A moment bootstrap for the Hubbard model on the body-centred cubic lattice at n = 1

Spin-½ electrons move on an infinite three-dimensional lattice. The bond vectors, in the lattice basis, are (1,0,0), (0,1,0), (0,0,1), (1,1,1). Each site has eight bonds.

  H = −Σ_bonds t T_ij + Σ_sites (U/2) q_i²,

with T_ij = Σ_σ (c†_iσ c_jσ + h.c.) and q_i = n_i − 1. Here t = 1 and U = 5. There is n = 1 electron per site, and e is the ground-state energy per site. Which families of operators raise the lower bound on e most?

Bounds on e are rounded outwards (lower ones down, upper ones up). Gaps and percentages come from the rounded bounds.

For any operators O_a, the matrix ⟨O_a† O_b⟩ is positive semidefinite. The expectation values (moments) of a ground state averaged over the symmetries of H, particle–hole included, obey this. So the least energy of all symmetric moments that do, and that have the given density, is a lower bound, which a sum of squares certifies. Sites are named by position, so 100 is the site at (1,0,0). The equation of motion
  [c↑(111), H] = −[c↑(000) + c↑(011) + c↑(101) + c↑(110) + c↑(112) + c↑(121) + c↑(211) + c↑(222)] + 5(n↓(111) − ½) c↑(111)
suggests which O to try.

Positive density matrices on single bonds, kept throughout, give e ≥ −6.8471. At that optimum the amplitudes g = ⟨c†_i↑ c_j↑⟩ around a site have Σg² = 8 × 0.494² ≈ 1.952, above Pauli's limit ⟨n↑⟩(1 − ⟨n↑⟩) = 0.500 × 0.500 ≈ 0.250. Operators are taken from windows: those of radius 0 and 1, counted in bonds, around the sites 000 001 010 011 100 101 110 111 hold 8 and 40 sites. Taking as O every c_i and c†_i in the largest window gives −2.3143. That optimum has Σg² = 8 × 0.14815² ≈ 0.176. The site is empty, spin up, spin down or doubly occupied with probabilities 0.011, 0.489, 0.489 and 0.011, for which Cauchy–Schwarz allows 0.489(√0.011 + √0.011)² ≈ 0.022, so no state has these moments. Adding b_iσ = (2n_i,−σ − 1)c_iσ gives −1.5041.

Upper bounds come from trial states. Uncorrelated sites, filled at random so as to minimize just the on-site terms, have energy 0. A Hartree–Fock state in a doubled cell (local spins up to 0.36, hardly any net spin) gives e ≤ −1.0990. Separate rods holding 7/12 of the bonds, in matrix-product states of bond dimension 50, give e ≤ −0.7551. A gap is the distance from a lower bound to −1.0990, relative to the energy 1.0990 gained over the uncorrelated sites.

Each round now tries every remaining family and keeps the best. One-site operators fill the window of radius 1, and the others that of radius 0, which has 13 bonds. Here a pair i, j is a bond; a triple i, j, k is any three connected sites; l is two bonds from i; S is the spin. Adjoints and all spin components are included. The 4-site ρ is the density matrix of the sites 000 001 011 111. A ground state also has ⟨[H, O]⟩ = 0, which is tried for number-conserving O of low degree whose equation needs no new moments. Trials above a size limit were skipped. Each entry is the rise of the rounded lower bound, in percent of the distance 0.4051 from −1.5041 to the upper bound, and 0 stands for anything under 0.05.
family | new moments at first | round 1 | round 2 | round 3 | round 4 | round 5
{n_i, n_i², S_i, c†_i c_j} | 83 | 0 | 0 | 0 | 0 | 0
{c_i c_i, c_i c_j} | 30 | 0 | 0 | 0 | 0 | 0
q_i c_j | 39 | 0.3 | 0.4 | 0.1 | 0.2 | kept
S_i c_j | 48 | 2.9 | kept | kept | kept | kept
c†_i c_j c_j | 39 | 0.1 | 0.1 | 0.1 | kept | kept
S_i S_j | 20 | 0 | 0 | 0 | 0 | 0
S_i b_j | 48 | 2.6 | 2.5 | kept | kept | kept
q_i b_j | 39 | 1.8 | 0.5 | 0 | 0 | 0
c†_i c_j c_k | 454 | 0 | not tried | not tried | not tried | not tried
c_i c_j c_k | 116 | 0 | 0 | 0 | 0 | 0
c_i c_l | 21 | 0 | 0 | 0 | 0 | 0
4-site ρ | 96 | 0 | 0.1 | 0 | 0.1 | 0
⟨[H, O]⟩ = 0 | 0 | no equations | no equations | no equations | no equations | 0.5
Once q_i c_j is in, the gain from ⟨[H, O]⟩ = 0 grows from 0% to 0.5%. Most of what q_i b_j offered in round 1 is also supplied by S_i c_j.

In the ladder each row adds to those above it. The last columns are some uncertified means at one optimum. Sums and limits use their unrounded values.
added | moments | largest matrix | seconds for this solve alone | lower bound | gap | q_i² | T_ij | S_i·S_j | Σg² | its Cauchy–Schwarz limit
bonds only | 7 | 4 | <0.1 | −6.8471 | 523% | 0.423 | 1.976 | −0.433 | 1.952 | 0.244
c_i | 13 | 40 | <0.1 | −2.3143 | 111% | 0.022 | 0.593 | −0.733 | 0.176 | 0.022
b_i | 27 | 80 | <0.1 | −1.5041 | 37% | 0.230 | 0.520 | −0.285 | 0.135 | 0.177
S_i c_j | 75 | 106 | 0.2 | −1.4922 | 36% | 0.238 | 0.522 | −0.085 | 0.136 | 0.181
S_i b_j | 142 | 132 | 0.3 | −1.4821 | 35% | 0.244 | 0.523 | −0.083 | 0.137 | 0.185
c†_i c_j c_j | 207 | 158 | 0.6 | −1.4817 | 35% | 0.244 | 0.523 | −0.083 | 0.137 | 0.185
q_i c_j | 280 | 184 | 1 | −1.4810 | 35% | 0.244 | 0.523 | −0.085 | 0.137 | 0.185
⟨[H, O]⟩ = 0 | 280 | 184 | 0.9 | −1.4791 | 35% | 0.253 | 0.528 | −0.086 | 0.139 | 0.189
all the others at once | 1269 | 390 | 26 | −1.4716 | 34% | 0.257 | 0.528 | −0.076 | 0.140 | 0.191
A spin with eight neighbours has Σ_j S_i·S_j ≥ −2.5. In the row 'b_i', a site holds a spin with probability 0.770, which allows −1.925, yet the sum is −2.282. The later rows respect this to 0.01.

From the bound −1.4791 after round 5, leaving out c_i costs 1.4330; b_i costs 0.5166; S_i c_j costs 0.0130; S_i b_j costs 0.0080; c†_i c_j c_j costs 0.0027; q_i c_j costs 0.0026; ⟨[H, O]⟩ = 0 costs 0.0019.

The gap 0.3726 of the best bound splits among the terms of H by the difference of their uncertified means:
term | coefficient per site | mean in the bound | in the best trial state | part of the gap
q_i² | 2.5 | 0.2569 | 0.2428 | −0.035
T_ij | −4 | 0.5284 | 0.4265 | 0.408

Result: −1.4716 ≤ e ≤ −1.0990, a gap of 34%.